Partition function of an Ising antiferromagnet on the Chvátal graph

Spins σ = ±1 on sites a to l have H = −ΣJσσ′ over 24 bonds.
J = −1: ab, ag, aj, bc, bf, bh, cd, cg, ci, de, ef, fk, fl, gk, gl, hi, hl, ik, jk
J = −2: ae, dh, dj, ei, jl
Bound ln Z at kT = 3.

Bounds are rounded outwards (lower ones down, upper ones up), and the gaps between them come from the printed numbers.

As a trial state, keep only the tree ae, bc, cd, de, dh, dj, ei, fk, gk, gl, jl. Correlations multiply along it, with t₁ = tanh(1/3) = 0.3215 and t₂ = tanh(2/3) = 0.5828, so the other bonds' J⟨σσ⟩ are: ab via edc, −t₁³t₂; ag via edjl, t₁²t₂³; aj via ed, t₁t₂²; bf via cdjlgk, t₁⁵t₂²; bh via cd, t₁²t₂; cg via djl, −t₁²t₂²; ci via de, t₁²t₂; ef via djlgk, −t₁⁴t₂²; fl via kg, t₁³; hi via de, t₁t₂²; hl via dj, t₂³; ik via edjlg, −t₁³t₂³; jk via lg, t₁²t₂. Gibbs–Bogoliubov adds (t₁³ + 3t₁²t₂ + 2t₁t₂² + t₂³ − t₁³t₂ − t₁²t₂² + t₁²t₂³ − t₁⁴t₂² − t₁³t₂³ + t₁⁵t₂²)/T to 12 ln 2 + 5 ln cosh(2/3) + 6 ln cosh(1/3), so ln Z ≥ 9.878. Retuning the tree's correlations gives 10.000, with de moving most, to −0.65.

If a random tree contains each bond with probability ρ, then H is the mean of tree models with couplings J/ρ, and convexity bounds ln Z from above. With the three trees
ab, ae, bf, cg, dh, dj, ei, gk, hi, ik, jl
ae, ag, bc, ci, de, dh, dj, ei, fk, fl, jl
ae, aj, bh, cd, dh, ef, ei, gl, hl, jk, jl
equally likely, ln Z ≤ 12 ln 2 + 7 ln cosh(1) + 4 ln cosh(2/3) ≤ 12.185. Weighting all spanning trees by Π|J| makes ρ = |J| times the effective resistance: it runs from about 0.37 on de to about 0.61 on ae. The unrounded values give 12.170.

Any n sites can hold Σρ ≤ n − 1, and within that limit the best ρ evens out |J|/ρ. The densest part is the whole graph, with Σ|J| = 29 for eleven tree bonds. So ln Z ≤ 12 ln 2 + 11 ln cosh(29/33) ≤ 12.110, whatever the signs.

Splitting Z by the relative signs of some spins merges them into one, which feels the sum of their fields. Each line bounds one branch's ln Z with its own best ρ, after any constant ΣJσσ′/T among the merged spins.
c = h: field −2b − 3d − g − 2i − l; 11 ln 2 + ln cosh(1) + 9 ln cosh(26/27) ≤ 11.7113
c = −h: field d − g + l; 11 ln 2 + 9 ln cosh(7/9) + ln cosh(2/3) ≤ 10.3174
c = h = g: field −a − 2b − 3d − 2i − k − 2l; −1/3 + 10 ln 2 + 9 ln cosh(28/27) ≤ 10.7586
c = h = −g: field a − 2b − 3d − 2i + k; 1/3 + 10 ln 2 + ln cosh(1) + 8 ln cosh(23/24) ≤ 10.9180
c = −h = g: field −a + d − k; −1/3 + 10 ln 2 + 8 ln cosh(3/4) + ln cosh(2/3) ≤ 8.8718
c = −h = −g: field a + d + k + 2l; 1/3 + 10 ln 2 + 8 ln cosh(5/6) + ln cosh(2/3) ≤ 9.9779
c = h = g = j: field −2a − 2b − 5d − 2i − 2k − 4l; −1/3 + 9 ln 2 + ln cosh(5/3) + ln cosh(4/3) + 6 ln cosh(19/18) ≤ 10.4813
c = h = g = −j: field −2b − d − 2i; −1/3 + 9 ln 2 + 4 ln cosh(3/4) + 3 ln cosh(2/3) + ln cosh(1/3) ≤ 7.6151
c = h = −g = j: field −2b − 5d − 2i − 2l; 1/3 + 9 ln 2 + ln cosh(5/3) + 6 ln cosh(5/6) + ln cosh(2/3) ≤ 9.6669
c = h = −g = −j: field 2a − 2b − d − 2i + 2k + 2l; 1/3 + 9 ln 2 + 7 ln cosh(20/21) + ln cosh(2/3) ≤ 9.5652
c = −h = g = j: field −2a − d − 2k − 2l; −1/3 + 9 ln 2 + 6 ln cosh(7/9) + 2 ln cosh(2/3) ≤ 7.9768
c = −h = g = −j: field 3d + 2l; −1/3 + 9 ln 2 + ln cosh(1) + 3 ln cosh(2/3) + 4 ln cosh(7/12) ≤ 7.6064
c = −h = −g = j: field −d; 1/3 + 9 ln 2 + 2 ln cosh(2/3) + 3 ln cosh(5/9) + 3 ln cosh(1/3) ≤ 7.5913
c = −h = −g = −j: field 2a + 3d + 2k + 4l; 1/3 + 9 ln 2 + ln cosh(4/3) + ln cosh(1) + 5 ln cosh(13/15) + ln cosh(2/3) ≤ 9.6015
The table sums Z over these branches and those of further splits, giving each its own retuned tree for the lower bound. The spins are picked greedily for the upper bound, in an untimed search. Gaps are relative to ln Z − 12 ln 2, which by enumeration is 2.190.
spins merged | ln Z ≥ | ln Z ≤ | gap | time
ch | 10.122 | 11.933 | 83% | 0.1 s
chg | 10.180 | 11.782 | 73% | 0.2 s
chgj | 10.283 | 11.401 | 51% | 0.3 s
chgje | 10.427 | 11.213 | 36% | 0.5 s
chgjef | 10.481 | 10.843 | 17% | 0.7 s
chgjefa | 10.495 | 10.663 | 7.7% | 1 s
chgjefai | 10.508 | 10.509 | 0.046% | 0.2 s

Of 17 rings of 4 bonds, none is frustrated; of 44 rings of 5 bonds, all are frustrated. Enumeration gives the levels −21 (×2), −17 (×36), −15 (×36), −13 (×48), … and ln Z = 10.508. Bethe's choice ρ = 1 gives 10.392, which the bounds already show to be too low. At other temperatures, without branching, ln Z is bounded as follows.
T | tree ≥ | exact | reweighted ≤
12 | 8.40 | 8.45 | 8.59
6 | 8.69 | 8.87 | 9.35
3/2 | 15.28 | 15.73 | 20.35
3/4 | 28.72 | 28.78 | 39.37